Replacing the long-range repulsion in the anion of oxepin by a short-range lower bound

The neutral parent is C₆H₆O, with the SMILES C1=CC=COC=C1. Its seven heavy atoms, numbered in that order, have one π orbital each, and the seven bonds are 1–2–…–7 and 1–7. The Hamiltonian is H = −t Σ hᵢⱼ + Σ εᵢnᵢ + U Σ nᵢ↑nᵢ↓ + Σ Vᵢⱼ(nᵢ − zᵢ)(nⱼ − zⱼ), where hᵢⱼ = Σσ (c†ᵢσ cⱼσ + h.c.) hops along a bond. Here t = 2.4 eV and U = 11.26 eV. The site energy εᵢ is −12 eV on oxygen 5, and 0 elsewhere. The core charge zᵢ is 2 on atom 5, and 1 elsewhere. The geometry is idealized as flat, with bonds of 1.4 Å and regular rings. The last sum has each pair of atoms once. At r Å apart, Vᵢⱼ is Ohno's form U/√(1 + (Ur/14.4)²) rounded to 0.01 eV, which at the shortest distances gives 7.59 eV at 1.40 Å, 5.09 eV at 2.523 Å and 4.24 eV at 3.15 Å.

E₀ is the lowest energy of this finite Pariser–Parr–Pople model with nine π electrons. How much of the repulsion can a short-range model keep, while staying below it as an operator?

Bounds are rounded outwards (lower ones down, upper ones up), and the uniform repulsion W is rounded down. Errors come from the printed numbers, and those marked ≤ are rounded up.

Up to one-body terms the repulsion is ½Σᵢⱼ Vᵢⱼnᵢnⱼ, with Vᵢᵢ = U. Its rows for inequivalent atoms are:
atom 1: 11.26, 7.59, 5.09, 4.24, 4.24, 5.09, 7.59
atom 3: 5.09, 7.59, 11.26, 7.59, 5.09, 4.24, 4.24
atom 4: 4.24, 5.09, 7.59, 11.26, 7.59, 5.09, 4.24
atom 5: 4.24, 4.24, 5.09, 7.59, 11.26, 7.59, 5.09

Put xᵢ = nᵢ − ρᵢ, with ρ = (1.19, 1.19, 1.15, 1.24, 1.84, 1.24, 1.15) rounded from the symmetry-averaged density of H's numerical ground state, so that Σxᵢ = 0; all eigenvalues below are on such neutral vectors. If V − W is positive semidefinite on them, dropping ½x·(V − W)x can only lower the energy. This is Onsager's argument, and it leaves the repulsion W and a one-body potential. The simpler model's ground state, tried in the full H, also gives an upper bound. A uniform on-site W can be as large as V's least eigenvalue, 2.043 eV. With W = 2.04 eV, the dropped term's mean in H's numerical ground state is spread over V's eigenvectors as follows.

eigenvalue v | ⟨x²⟩ along it | ½(v − 2.04)⟨x²⟩
2.043 (2 modes together) | 1.2387 | 0.002
3.997 (2 modes together) | 0.8526 | 0.834
10.819 (2 modes together) | 0.3363 | 1.476

A small semidefinite program then chooses, for each of three ranges, a W that is positive semidefinite on neutral vectors and makes that mean nearly least, and V − W ⪰ 0 is checked exactly after rounding. The table has one entry of each symmetry class where some W isn't 0.

atom or pair | V | W on-site | W up to one bond | W up to two bonds
1 | 11.26 | 2.00 | 4.28 | 7.02
3 | 11.26 | 1.76 | 5.17 | 7.02
4 | 11.26 | 2.88 | 4.71 | 7.02
5 | 11.26 | 0.71 | 4.09 | 7.02
1–2 | 7.59 | 0 | 1.12 | 3.35
1–7 | 7.59 | 0 | 1.54 | 3.35
3–4 | 7.59 | 0 | 1.72 | 3.35
4–5 | 7.59 | 0 | 1.25 | 3.35
1–3 | 5.09 | 0 | 0 | 0.85
1–6 | 5.09 | 0 | 0 | 0.85
3–5 | 5.09 | 0 | 0 | 0.85
4–6 | 5.09 | 0 | 0 | 0.85

Each interacting model's energy is certified by Cholesky factorization in every spin sector, in about 0.2 s. The best determinant found gives −14.9751 eV, which is 0.7120 eV above the last row's upper bound. Errors are measured from that bound, as shares of this correlation energy.

W | largest eigenvalue of V − W | dropped term's mean in H's state | Σ⟨nᵢ↑nᵢ↓⟩ in the simpler model | E₀ ≥ | E₀ ≤ | lower bound's error
none (Hartree) | 10.82 | 4.788 | 2.90 | −21.2246 | −14.6483 | 778%
uniform on-site | 8.78 | 2.312 | 2.77 | −18.3294 | −15.2323 | 371%
on-site | 9.08 | 2.261 | 2.75 | −18.2818 | −15.2011 | 364%
up to one bond | 4.99 | 0.746 | 2.70 | −16.4937 | −15.6159 | 113%
up to two bonds | 0.00 | 0.000 | 2.68 | −15.6872 | −15.6871 | ≤0.02%
all of V | 0.00 | 0.000 | 2.68 | −15.6872 | −15.6871 | –

Cutting V off in the fluctuations x, while keeping the one-body potential, isn't safe. Taking U alone or U and the bonds' Vᵢⱼ as W leaves least eigenvalues of −9.22 and −9.91 eV in V − W, and gives energies of about −8.876 and −16.461 eV, the first of which is above E₀.